Boundary terms in a cluster bound for the Hubbard model on the rectangular lattice at n = 1

Spin-½ electrons move on an infinite two-dimensional lattice. The bond vectors, in the lattice basis, are of two types:
  α (chains): (1,0), with t = 1
  β (between chains): (0,1), with t = 0.7
Each site has four bonds.

  H = −Σ_bonds t T_ij + Σ_sites (U/2) q_i²,

with T_ij = Σ_σ (c†_iσ c_jσ + h.c.) and q_i = n_i − 1. Here U = 10. There is n = 1 electron per site, and e is the ground-state energy per site.

Take the cluster 00 01 10 11 20 21, with sites numbered 1 to 6 in that order. Sites are named by position, so 10 is the site at (1,0). Which equalities between the means of equivalent operators raise its lower bound on e most, once the weights of H's own terms are optimized?

Bounds are rounded outwards (lower ones down, upper ones up). Gaps and percentages come from the printed numbers.

Averaging a ground state over the lattice's symmetries keeps its energy and gives equivalent terms equal means. So if a cluster operator h has the same total coefficient, for each type of term, as one cell of H, then e = ⟨h⟩, which is at least the lowest level λ of h over all sectors of particle number and Sᶻ. Particle–hole symmetry makes a chemical potential unnecessary. A cluster's means refer to the lowest state of h, or to a mixture if there are several. The cluster has the bonds α 13 24 35 46, β 12 34 56. Equal weights give
  h = −0.25(T_13 + T_24 + T_35 + T_46) − (7/30)(T_12 + T_34 + T_56) + (5/6)(q_1² + q_2² + q_3² + q_4² + q_5² + q_6²),
and e ≥ −0.6001. The largest sector has 400 states. Some of the means that should agree are (uncertified)
  q_1² 0.089, q_3² 0.109;
  T_12 0.658, T_34 0.384.
The optimized weights round to
  h = −(T_13 + T_24 + T_35 + T_46)/4 − 0.15(T_12 + T_56)/2 − 0.55 T_34 + 0.81(q_1² + q_2² + q_5² + q_6²)/4 + 4.19(q_3² + q_4²)/2.
With 0, 1, 2, … electrons the lowest levels are about 5.00, 2.30, 0.40, 0.13, −0.13, −0.36, −0.525, −0.36, −0.13, 0.13, 0.40, 2.30, 5.00. The proved minimum gives e ≥ −0.5246.

Upper bounds come from trial states. Uncorrelated sites, filled at random so as to minimize just the on-site terms, have energy 0. A Hartree–Fock state in a doubled cell (local spins up to 0.47, hardly any net spin) gives e ≤ −0.2882. Separate strips holding 7/8 of the bonds, in matrix-product states of bond dimension 120, give e ≤ −0.3104. A gap is the distance from a lower bound to −0.3104, relative to the energy 0.3104 gained over the uncorrelated sites.

If operators F and G are equivalent in the lattice, a multiple of F − G may be added to h, and the best one forces ⟨F⟩ = ⟨G⟩. Below, operators are averaged over the permutations generated by (1 2)(3 4)(5 6) and (1 5)(2 6). We write S_i for the spin at i, X_ij = Σ_σ (c†_iσ c_jσ + h.c.)(n_i,−σ − ½), Y_ij = Σ_σ (c†_iσ c_jσ + h.c.)(n_i,−σ − n_j,−σ)² and S_ij = ½ c†_i σ c_j + h.c. (σ being the Pauli matrices). For the five types of operator whose means disagree most, among simple ones on up to three orbitals, imposing just the most violated relation gives
  S_1·S_23 − S_3·S_14, with mean 0.060: e ≥ −0.5202;
  Y_12 − Y_34, with mean 0.023: e ≥ −0.5233;
  X_14 − X_32, with mean 0.012: e ≥ −0.5229;
  q_1² S_3·S_4 − q_3² S_1·S_2, with mean 0.012: e ≥ −0.5225;
  q_3² T_24 − q_1² T_24, with mean 0.011: e ≥ −0.5235.
Each step below makes such trials and keeps the best, reoptimizing all coefficients. An arrow is a translation, and ~ another symmetry.
step | F | G | their sites | ⟨F⟩, ⟨G⟩ before | both after | lower bound | its rise as a share of the starting gap
1 | S_1·S_23 | S_3·S_14 | 00 01 10 ~ 10 00 11 | 0.011, −0.049 | −0.024 | −0.5202 | 2.1%
2 | Y_34 | Y_12 | 10 11 → 00 01 | 0.613, 0.598 | 0.626 | −0.5173 | 1.4%
3 | q_3² S_1·S_4 | q_1² S_2·S_3 | 10 00 11 ~ 00 01 10 | 0.004, −0.003 | 0.004 | −0.5126 | 2.2%
4 | S_1·S_2 | S_3·S_4 | 00 01 → 10 11 | −0.391, −0.417 | −0.413 | −0.5119 | 0.3%

At step 3 the largest mismatch, 0.078 between S_1·S_2 and S_3·S_4, would have gained 0.0018, against 0.0047 for the one kept.

Optimizing the weights of H's terms imposes 2 relations and gives −0.5246. Whole families, with P_ij = c†_i↑ c†_i↓ c_j↓ c_j↑ + h.c. and R_kij = c†_k↑ c†_k↓ (c_i↓ c_j↑ + c_j↓ c_i↑) + h.c., add to that:
family | more relations | lower bound | share of that gap closed
+ q_k² S_i·S_j | 3 | −0.5170 | 3.5%
+ R_kij | 1 | −0.5193 | 2.5%
+ S_k·S_ij | 1 | −0.5202 | 2.1%
+ q_k T_ij | 1 | −0.5221 | 1.2%
+ X_ij | 1 | −0.5229 | 0.8%
+ q_k² T_ij | 2 | −0.5232 | 0.7%
+ Y_ij | 1 | −0.5233 | 0.6%
+ q_i² q_j² | 1 | −0.5238 | 0.4%
+ P_ij | 1 | −0.5240 | 0.3%
+ q_i q_j | 1 | −0.5241 | 0.2%
+ the families on up to two orbitals together | 6 | −0.5189 | 2.7%
+ the families on up to three orbitals together | 14 | −0.5114 | 6.2%
The first eight families' largest mismatches at the optimized weights are q_1² S_3·S_4 −0.017 against q_3² S_1·S_2 −0.029; R_123 0.071 against R_314 0.062; S_1·S_23 0.011 against S_3·S_14 −0.049; q_3 T_14 −0.062 against q_1 T_23 −0.071; X_14 0.053 against X_32 0.041; q_3² T_24 0.044 against q_1² T_24 0.033; Y_12 0.618 against Y_34 0.595; q_1² q_2² 0.043 against q_3² q_4² 0.040.
The family S_i·S_j, with one relation, gains next to nothing alone and has no row. The last row took 0.5 s from a warm start, and the four chosen relations reach 96% of its gain over their starting point.

The gap 0.2010 of the best bound splits among the terms of H by the difference of their uncertified means:
term | coefficient per site | mean in the bound | in the best trial state | part of the gap
q_i² | 5 | 0.09135 | 0.05461 | −0.1837
T_ij on α bonds | −1 | 0.50174 | 0.45156 | 0.0502
T_ij on β bonds | −0.7 | 0.66627 | 0.18845 | 0.3345

Result: −0.5114 ≤ e ≤ −0.3104, a gap of 65%. The lower bound comes from adding the families on up to three orbitals together, by a separate certificate that is not shown. The best mean-field energy found, −0.2882, is too high by 0.0222 to 0.2232.